NH⁷⁺ at a bond length of 1.5, lowest π state: bounding the mean distance from the nucleus of charge 1 from both sides by a moment bootstrap

An electron moves around two fixed nuclei on the z axis: A, of charge 7, at z = −0.75, and B, of charge 1, at z = 0.75. Its distances are a from A and b from B. E is the lowest level with angular momentum 1 about the z axis. In atomic units, without the constant Coulomb energy between A and B,
  H = −∇²/2 + V, with V = −7/a − 1/b.
Take it as known from a trial state that E ≤ −6.76012. The trial state's other means are not bounds, however. The task is to bound the mean distance from the nucleus of charge 1 in the exact state, without a basis set.

The configurations are |a − b| ≤ 1.5 ≤ a + b. Let c = (a² + b² − 2.25)/(2ab), the cosine of the angle between the directions to A and B. The lowest state is unique and has no nodes beyond those that its symmetry forces, so it is χ times a function of a and b, where χ = x + iy. As ∇²χ = 0, ∇²(χf) = χΔf, where Δf = ∇²f + 2∇χ·∇f/χ. Then
  |∇a|² = 1, |∇b|² = 1, ∇a·∇b = c, Δa = 4/a, Δb = 4/b.
The quantity to bound is the mean of O = b. In the trial state, which comes from a large variational calculation, this mean is about 1.635 (computed).

Let ψ be the lowest state, ⟨X⟩ the mean of X with weight |ψ|², and g = ∇ ln(ψ/χ). For any function f, ⟨f(H − E)⟩ = 0, which after integrating by parts reads
  ⟨f|g|²/2 + f(V − E) − Δf/4⟩ = 0.
For any vector field Y, integrating by parts gives
  ⟨Y·g + div Y/2⟩ = 0,
where div includes the weight |χ|², so that div(h∇v) = ∇h·∇v + hΔv. Here Y and ∇f must stay bounded near the charges, have no jumps, and grow at most like a power, so that no boundary term is left. The bootstrap keeps a few of these identities, forgets that they come from a wave function, and allows any probability distribution of the configuration and of g that satisfies them. The bound is the most extreme mean of any allowed distribution. An identity that this distribution already satisfies can't improve it alone. One that it violates may not either, if other distributions tie with it. To prove a bound, add the identities with multipliers, so that f and Y become sums. Completing the square in g gives
  ⟨f(V − E) − Δf/4 + div Y/2 − |Y|²/(2f)⟩ ≤ 0, provided that f ≥ 0.
As f ≥ 0, this stays true with E raised to −6.76012. Call the function in these brackets U. Then if O + U ≥ C everywhere, ⟨O⟩ ≥ C, and if O − U ≤ C everywhere, ⟨O⟩ ≤ C. “Proved” means that this was verified rigorously for all configurations by Bernstein subdivision. Proved bounds are rounded outwards. Limits are for ε → 0⁺, and a vanishing probability can still add to a mean that is large there. The distributions are rounded, so they meet even the kept identities only to within about 3% of their terms.

Each round scans a list of 26 simple identities (28 for the upper bound) for single additions, taking each f with its matching Y. It also looks for groups, by adding all the identities up to some degree and, if they gain, dropping the least useful in turn. It sets aside additions that gain too little, are numerically doubtful, or would bring more than 6 new identities or 14 in all. Of the rest it keeps the one with the largest estimate of ln(old gap/new gap)/(n + 1), even if another has a better bound. Here n is the number of identities added, and the gap is to the trial state's mean of O. Any other additions shown are picked afterwards, and only if their bounds are worse and don't nearly tie. The tests on the distributions also come afterwards, and play no part in the choice.

First the lower bound. Start with (1), (2) and (3):
  (1) f = 1: ⟨|g|²⟩/2 − 7⟨1/a⟩ − ⟨1/b⟩ − E = 0.
  (2) Y = ∇a: ⟨∇a·g⟩ + 2⟨1/a⟩ = 0.
  (3) Y = ∇b: ⟨∇b·g⟩ + 2⟨1/b⟩ = 0.
With f = 0.028 and Y = 0.1∇a + 0.08∇b, ⟨O⟩ ≥ 0.33 is proved.

Round 1. Some of the candidate identities:
  (4) f = ab: ⟨ab|g|²⟩/2 − ⟨a/b⟩ − ⟨b/a⟩ − ⟨a⟩ − 7⟨b⟩ − ⟨c⟩/2 − E⟨ab⟩ = 0.
  (5) Y = ab∇a: ⟨ab∇a·g⟩ + 5⟨b⟩/2 + ⟨ac⟩/2 = 0.
  (6) Y = ab∇b: ⟨ab∇b·g⟩ + 5⟨a⟩/2 + ⟨bc⟩/2 = 0.
  (7) f = b²: ⟨b²|g|²⟩/2 − 5/2 − 7⟨b²/a⟩ − ⟨b⟩ − E⟨b²⟩ = 0.
  (8) Y = b²∇a: ⟨b²∇a·g⟩ + 2⟨b²/a⟩ + ⟨bc⟩ = 0.
  (9) Y = b²∇b: ⟨b²∇b·g⟩ + 3⟨b⟩ = 0.
  (10) f = a: ⟨a|g|²⟩/2 − ⟨1/a⟩ − 7 − ⟨a/b⟩ − E⟨a⟩ = 0.
  (11) Y = a∇a: ⟨a∇a·g⟩ + 5/2 = 0.
  (12) Y = a∇b: ⟨a∇b·g⟩ + 2⟨a/b⟩ + ⟨c⟩/2 = 0.
  (13) f = b: ⟨b|g|²⟩/2 − ⟨1/b⟩ − 1 − 7⟨b/a⟩ − E⟨b⟩ = 0.
  (14) Y = b∇a: ⟨b∇a·g⟩ + 2⟨b/a⟩ + ⟨c⟩/2 = 0.
  (15) Y = b∇b: ⟨b∇b·g⟩ + 5/2 = 0.
Adding identities to those kept so far would give (computed):
  (4), (5) and (6): ⟨O⟩ ≥ 0.84
  (7), (8) and (9): ⟨O⟩ ≥ 1.00
  (10), (11) and (12): ⟨O⟩ ≥ 1.43
  (13), (14) and (15): ⟨O⟩ ≥ 1.21
  (11), (13) and (14): ⟨O⟩ ≥ 1.50
Keep (11), (13) and (14). Leaving one of them out would give, for example (computed):
  (11) and (13) alone: ⟨O⟩ ≥ 0.97
  (13) and (14) alone: ⟨O⟩ ≥ 1.07
With f = 0.389 + 0.177b and Y = (0.8 − 0.12a + b)∇a + 0.345∇b, ⟨O⟩ ≥ 1.498 is proved.
The allowed distribution with the smallest ⟨O⟩ is about this one (computed), which no wave function has:
  probability 0.58 at a = 0.62, b = 2.12 (on the axis, on the side of A), with g = −3.72∇a − 0.45∇b
  probability 0.31 at a = 1.4, b = 0.4 (on the side of B), with g = −2.24∇a − 0.75∇b
  probability 0.11 at a = 0.2, b = 1.3 (between A and B, on the side of A), with g = −3.35∇a − 0.56∇b

Round 2. Some of the candidate identities, tested on this distribution with E = −6.76012:
  (16) f = a²: ⟨a²|g|²⟩/2 − 5/2 − ⟨a²/b⟩ − 7⟨a⟩ − E⟨a²⟩ = 0.
    Here the left side is 3.53 − 2.50 − 1.63 − 5.71 + 5.64 ≈ −0.67.
  (17) Y = a²∇b: ⟨a²∇b·g⟩ + 2⟨a²/b⟩ + ⟨ac⟩ = 0.
    Here the left side is −1.22 + 3.26 + 0.29 ≈ 2.33.
  (18) Y = a²∇a: ⟨a²∇a·g⟩ + 3⟨a⟩ = 0.
    Here the left side is −2.25 + 2.45 ≈ 0.20.
  (10) as above.
    Here the left side is 4.34 − 1.71 − 7.00 − 1.27 + 5.51 ≈ −0.13.
  (12) as above.
    Here the left side is −1.65 + 2.54 + 0.22 ≈ 1.11.
  (15) as above.
    Here the left side is −4.79 + 2.50 ≈ −2.29.
Adding identities to those kept so far would give (computed):
  (16), (17) and (18): ⟨O⟩ ≥ 1.581
  (10) and (12): ⟨O⟩ ≥ 1.535
  (15): ⟨O⟩ ≥ 1.531
  (12): ⟨O⟩ ≥ 1.526
Keep (16), (17) and (18). Leaving one of them out would give, for example (computed):
  (16) and (17) alone: ⟨O⟩ ≥ 1.577
  (16) and (18) alone: no gain (meaning under about 1% of what is left to gain)
With f = 0.988 − 0.198b + 0.02a² and Y = (3.17 + 0.05a − 0.5b − 0.1a²)∇a + (0.1 + 0.15a²)∇b, ⟨O⟩ ≥ 1.578 is proved.
The allowed distribution with the smallest ⟨O⟩ is about this one (computed), which no wave function has:
  probability 0.953 at a = 0.65, b = 1.55 (on the side of A), with g = −3.46∇a − 0.24∇b
  probability 0.03 at a = 1.3, b = 2.8 (on the axis, on the side of A), with g = −3.56∇a − 0.76∇b
  probability 0.014 at a = 1.76, b = 0.26 (on the axis, on the side of B), with g = −2.82∇a − 0.57∇b
  probability 0.003 at a = 3.9, b = 5.4 (on the axis, on the side of A), with g = 3.84∇a − 10.7∇b
  probability 0.27ε at a = ε, b = 1.5 + ε (at A), with g = −3.5∇a − 0.14∇b

Round 3. Some of the candidate identities, tested on this distribution with E = −6.76012:
  (12) as above.
    Here the left side is −1.09 + 1.02 + 0.16 ≈ 0.09.
  (8) as above.
    Here the left side is −9.70 + 8.67 + 0.53 ≈ −0.50.
  (5) as above.
    Here the left side is −4.31 + 3.95 + 0.13 ≈ −0.23.
  (15) as above.
    Here the left side is −2.30 + 2.50 ≈ 0.20.
  (10) as above.
    Here the left side is 4.65 − 1.77 − 7.00 − 0.51 + 4.70 ≈ 0.07.
Adding identities to those kept so far would give (computed):
  (12): ⟨O⟩ ≥ 1.586
  (8): ⟨O⟩ ≥ 1.593
  (5): ⟨O⟩ ≥ 1.583
  (15): ⟨O⟩ ≥ 1.582
  (10) and (12): ⟨O⟩ ≥ 1.590
Keep (8). With f = 0.9852 − 0.234b + 0.026a² and Y = (3.06 + 0.05a − 0.5b − 0.05a² − 0.04b²)∇a + (0.074 + 0.15a²)∇b, ⟨O⟩ ≥ 1.591 is proved.
The allowed distribution with the smallest ⟨O⟩ is about this one (computed), which no wave function has:
  probability 0.675 at a = 0.66, b = 1.34 (on the side of A), with g = −3.41∇a − 0.2∇b
  probability 0.31 at a = 0.67, b = 2.17 (on the axis, on the side of A), with g = −3.68∇a − 0.29∇b
  probability 0.009 at a = 3.5, b = 2 (on the axis, on the side of B), with g = −1.75∇a − 2.29∇b
  probability 0.006 at a = 1.67, b = 0.17 (on the axis, on the side of B), with g = −2.87∇a − 0.48∇b
  probability 0.29ε at a = ε, b = 1.5 + ε (at A), with g = −3.5∇a − 0.12∇b

Round 4. Some of the candidate identities, tested on this distribution with E = −6.76012:
  (10) as above.
    Here the left side is 4.55 − 1.78 − 7.00 − 0.50 + 4.70 ≈ −0.03.
  (12) as above.
    Here the left side is −1.06 + 1.01 + 0.16 ≈ 0.11.
  (15) as above.
    Here the left side is −2.89 + 2.50 ≈ −0.39.
  (5) as above.
    Here the left side is −4.08 + 3.99 + 0.12 ≈ 0.03.
Adding identities to those kept so far would give (computed):
  (10) and (12): ⟨O⟩ ≥ 1.601
  (15): ⟨O⟩ ≥ 1.595
  (5): no gain
Keep (10) and (12). Leaving one of them out would give, for example (computed):
  (12) alone: ⟨O⟩ ≥ 1.596
  (10) alone: ⟨O⟩ ≥ 1.597
With f = 1.1887 − 0.2a − 0.214b + 0.05a² and Y = (3.627 − 0.63a − 0.37b + 0.05a² − 0.06b²)∇a + (0.0707 + 0.08a + 0.1a²)∇b, ⟨O⟩ ≥ 1.599 is proved.

Now the upper bound. Start with (1), (2) and (3).
No bound is found with these alone, so the search first adds (7), (8) and (9).
With f = 0.036 + 0.171b² and Y = (0.28 + 0.54b²)∇a + (0.019 + 0.04b²)∇b, ⟨O⟩ ≤ 1.671 is proved.
The allowed distribution with the largest ⟨O⟩ is about this one (computed), which no wave function has:
  probability 0.813 at a = 0.64, b = 1.74 (on the side of A), with g = −3.46∇a − 0.25∇b
  probability 0.15 at a = 0.325, b = 1.175 (between A and B, on the side of A), with g = −3.77∇a − 0.27∇b
  probability 0.037 at a = 0.6, b = 2.1 (on the axis, on the side of A), with g = −3.37∇a − 0.25∇b
  probability 0.044ε at a = 1.5 + ε, b = ε (at B), with g = −7.78∇a − 0.53∇b

Round 1. Some of the candidate identities, tested on this distribution with E = −6.76012:
  (15) as above.
    Here the left side is −2.63 + 2.50 ≈ −0.13.
  (10) as above.
    Here the left side is 3.81 − 1.79 − 7.00 − 0.42 + 4.00 ≈ −1.40.
  (13) as above.
    Here the left side is 10.8 − 0.7 − 1.0 − 20.2 + 11.3 ≈ 0.2.
  (14) as above.
    Here the left side is −5.98 + 5.76 + 0.16 ≈ −0.06.
  (12) as above.
    Here the left side is −0.999 + 0.834 + 0.160 ≈ −0.005.
Adding identities to those kept so far would give (computed):
  (10) and (15): ⟨O⟩ ≤ 1.652
  (13), (14) and (15): ⟨O⟩ ≤ 1.659
  (14): ⟨O⟩ ≤ 1.666
  (12): no gain
Keep (10) and (15). Leaving one of them out would give, for example (computed):
  (15) alone: ⟨O⟩ ≤ 1.664
  (10) alone: ⟨O⟩ ≤ 1.659
With f = 0.2382 − 0.0095a + 0.1347b² and Y = (0.97 + 0.41b²)∇a + (0.113 − 0.13b + 0.064b²)∇b, ⟨O⟩ ≤ 1.6523 is proved.
The allowed distribution with the largest ⟨O⟩ is about this one (computed), which no wave function has:
  probability 0.709 at a = 0.64, b = 1.52 (on the side of A), with g = −3.53∇a − 0.12∇b
  probability 0.2 at a = 0.67, b = 2.17 (on the axis, on the side of A), with g = −3.35∇a − 0.15∇b
  probability 0.06 at a = 0.17, b = 1.33 (between A and B, on the side of A), with g = −3.57∇a − 0.11∇b
  probability 0.031 at a = 3.5, b = 2 (on the axis, on the side of B), with g = −3.51∇a − 0.15∇b
  probability 0.021ε at a = 1.5 + ε, b = ε (at B), with g = −4.33∇a − 0.5∇b

Round 2. Some of the candidate identities, tested on this distribution with E = −6.76012:
  (17) as above.
    Here the left side is −1.98 + 0.94 + 0.34 ≈ −0.70.
  (19) f = b³: ⟨b³|g|²⟩/2 − 9⟨b⟩/2 − 7⟨b³/a⟩ − ⟨b²⟩ − E⟨b³⟩ = 0.
    Here the left side is 30.8 − 7.4 − 54.9 − 2.8 + 33.3 ≈ −1.0.
  (20) Y = b³∇a: ⟨b³∇a·g⟩ + 2⟨b³/a⟩ + 3⟨b²c⟩/2 = 0.
    Here the left side is −17.4 + 15.7 + 2.0 ≈ 0.3.
  (21) Y = b³∇b: ⟨b³∇b·g⟩ + 7⟨b²⟩/2 = 0.
    Here the left side is −9.99 + 9.83 ≈ −0.16.
  (12) as above.
    Here the left side is −1.27 + 0.91 + 0.17 ≈ −0.19.
Adding identities to those kept so far would give (computed):
  (17): no gain
  (19), (20) and (21): ⟨O⟩ ≤ 1.6451
  (12): ⟨O⟩ ≤ 1.6515
Keep (19), (20) and (21). Leaving one of them out would give, for example (computed):
  (19) and (20) alone: ⟨O⟩ ≤ 1.6503
  (19) and (21) alone: no gain
With f = 0.1777 − 0.009a + 0.1386b² + 0.0009b³ and Y = (0.8 + 0.38b² + 0.02b³)∇a + (0.0889 − 0.17b + 0.133b² − 0.02b³)∇b, ⟨O⟩ ≤ 1.6457 is proved.
The allowed distribution with the largest ⟨O⟩ is about this one (computed), which no wave function has:
  probability 0.479 at a = 0.47, b = 1.39 (on the side of A), with g = −3.58∇a − 0.13∇b
  probability 0.47 at a = 0.63, b = 1.88 (on the side of A), with g = −3.41∇a − 0.16∇b
  probability 0.038 at a = 4, b = 2.5 (on the axis, on the side of B), with g = −3.41∇a − 0.18∇b
  probability 0.013 at a = 1.77, b = 0.27 (on the axis, on the side of B), with g = −4.82∇a − 0.3∇b

Round 3. Some of the candidate identities, tested on this distribution with E = −6.76012:
  (13) as above.
    Here the left side is 10.4 − 0.7 − 1.0 − 19.9 + 11.1 ≈ −0.1.
  (14) as above.
    Here the left side is −5.85 + 5.69 + 0.17 ≈ 0.01.
  (12) as above.
    Here the left side is −1.40 + 0.93 + 0.17 ≈ −0.30.
Adding identities to those kept so far would give (computed):
  (12), (13) and (14): ⟨O⟩ ≤ 1.6398
  (14): ⟨O⟩ ≤ 1.6434
Keep (12), (13) and (14). Leaving one of them out would give, for example (computed):
  (13) and (14) alone: ⟨O⟩ ≤ 1.6416
  (12) and (13) alone: ⟨O⟩ ≤ 1.6420
With f = 0.09039 − 0.008a + 1.05b − 0.51115b² + 0.1303b³ and Y = (0.248 + 4b − 2.043b² + 0.5b³)∇a + (0.6917 − 0.014a − 0.86b + 0.343b² − 0.023b³)∇b, ⟨O⟩ ≤ 1.64 is proved.

Together, 1.599 ≤ ⟨O⟩ ≤ 1.64.